Sums of squares for the compass chain in a field

Each cell n ∈ ℤ has two spins ½, with Pauli matrices (Xₙ, Yₙ, Zₙ) and (X′ₙ, Y′ₙ, Z′ₙ), and

H = Σₙ [−XₙX′ₙ + Z′ₙZₙ₊₁ − Zₙ − Z′ₙ].

Bound the ground-state energy per cell, e, by writing H as a constant plus squares.

Bounds are rounded outwards (lower ones down, upper ones up). Gaps come from the printed numbers.

Term by term, e ≥ −4. Anticommuting terms do better: (−X₁X′₁ + Z′₁Z₂)² = 2, which leaves −Z₁ and −Z′₁, so e ≥ −1 − 1 − √2 ≥ −3.415.

A square A†A has a nonnegative mean, and a Pauli string's lies in [−1, 1]. Write ≃ for equality once summed over translates.
A = 1 − Z′₁ − X₁X′₁ + Z′₁Z₂ has A†A = 4 − 2Z′₁ − 2Z₂ − 2X₁X′₁ + 2Z′₁Z₂ ≃ 4 − 2Z₁ − 2Z′₁ − 2X₁X′₁ + 2Z′₁Z₂.
The summand of H is then ≃ 0.5 A†A − 2, so e ≥ −2.

A better choice:
B = 1 − 10Z′₁ − Z₂ + 8iX₁Y′₁ + 5X₂X′₂ has B†B = 191 − 20Z′₁ − 2Z₂ − 160X₁X′₁ + 20Z′₁Z₂ + 10X₂X′₂ − 100Z′₁X₂X′₂ ≃ 191 − 2Z₁ − 20Z′₁ − 150X₁X′₁ + 20Z′₁Z₂ − 100Z′₁X₂X′₂.
C = 12 − 7Z′₁ − 12Z₂ + 7Z′₁Z₂ − 4X₂X′₂ + 4iY₂X′₂ has C†C = 418 − 336Z′₁ − 354Z₂ + 336Z′₁Z₂ − 192X₂X′₂ + 112Z′₁X₂X′₂ ≃ 418 − 354Z₁ − 336Z′₁ − 192X₁X′₁ + 336Z′₁Z₂ + 112Z′₁X₂X′₂.
The summand of H is then ≃ 0.00309 B†B + 0.00279 C†C − 1.75641 − 0.00616 Z₁ − 0.00076 Z′₁ − 0.00082 X₁X′₁ + 0.00076 Z′₁Z₂ − 0.00348 Z′₁X₂X′₂, so e ≥ −1.76839, after subtracting the sizes of the leftover strings.

Matrix-product states of bond dimension χ give e ≤ −1.7110 (χ = 2) and −1.71190 (χ = 4 to 32). From its unrounded means, the best has ⟨B†B⟩ = 9.69 and ⟨C†C⟩ = 7.4. With their weights these contribute 0.0299 + 0.0206 = 0.0505 to its excess of about 0.0565 over −1.76839, and the leftover strings the rest. The best product state found has −1.50000, which puts the correlation energy at about 0.21190. Gaps to −1.71190 below are fractions of that.

A semidefinite program finds the best squares built from all strings, of limited length, in a window of sites (ordered 1, 1′, 2, …), with leftover terms of H bounded by their size:

most factors | most sites spanned | window | strings | e ≥ | gap | time
1 | 1 | 4 | 13 | −2.397 | 323% | 0.02 s
1 | 1 | 12 | 37 | −2.397 | 323% | 0.02 s
2 | 2 | 4 | 40 | −1.762 | 24% | 0.03 s
2 | 2 | 10 | 112 | −1.728 | 7.6% | 0.07 s
2 | 3 | 6 | 100 | −1.727 | 7.1% | 0.07 s
3 | 3 | 4 | 112 | −1.762 | 24% | 0.06 s
3 | 3 | 6 | 208 | −1.724 | 5.7% | 0.1 s
2 | 3 | 10 | 184 | −1.7173 | 2.5% | 0.1 s
3 | 3 | 8 | 304 | −1.7146 | 1.3% | 0.3 s
3 | 3 | 12 | 496 | −1.71251 | 0.29% | 1 s
3 | 4 | 6 | 397 | −1.724 | 5.7% | 0.4 s
4 | 4 | 6 | 640 | −1.724 | 5.7% | 2 s
4 | 4 | 8 | 1024 | −1.7146 | 1.3% | 5 s

So −1.71251 ≤ e ≤ −1.71190. The lower bound comes from the row (3, 3, 12), by a separate certificate that is not printed.

uncertified mean | best row's optimum | trial state
XₙX′ₙ | 0.791 | 0.792
Z′ₙZₙ₊₁ | 0.104 | 0.110
Zₙ | 0.513 | 0.515
Z′ₙ | 0.513 | 0.515
Z′ₙXₙ₊₁X′ₙ₊₁ | 0.535 | 0.534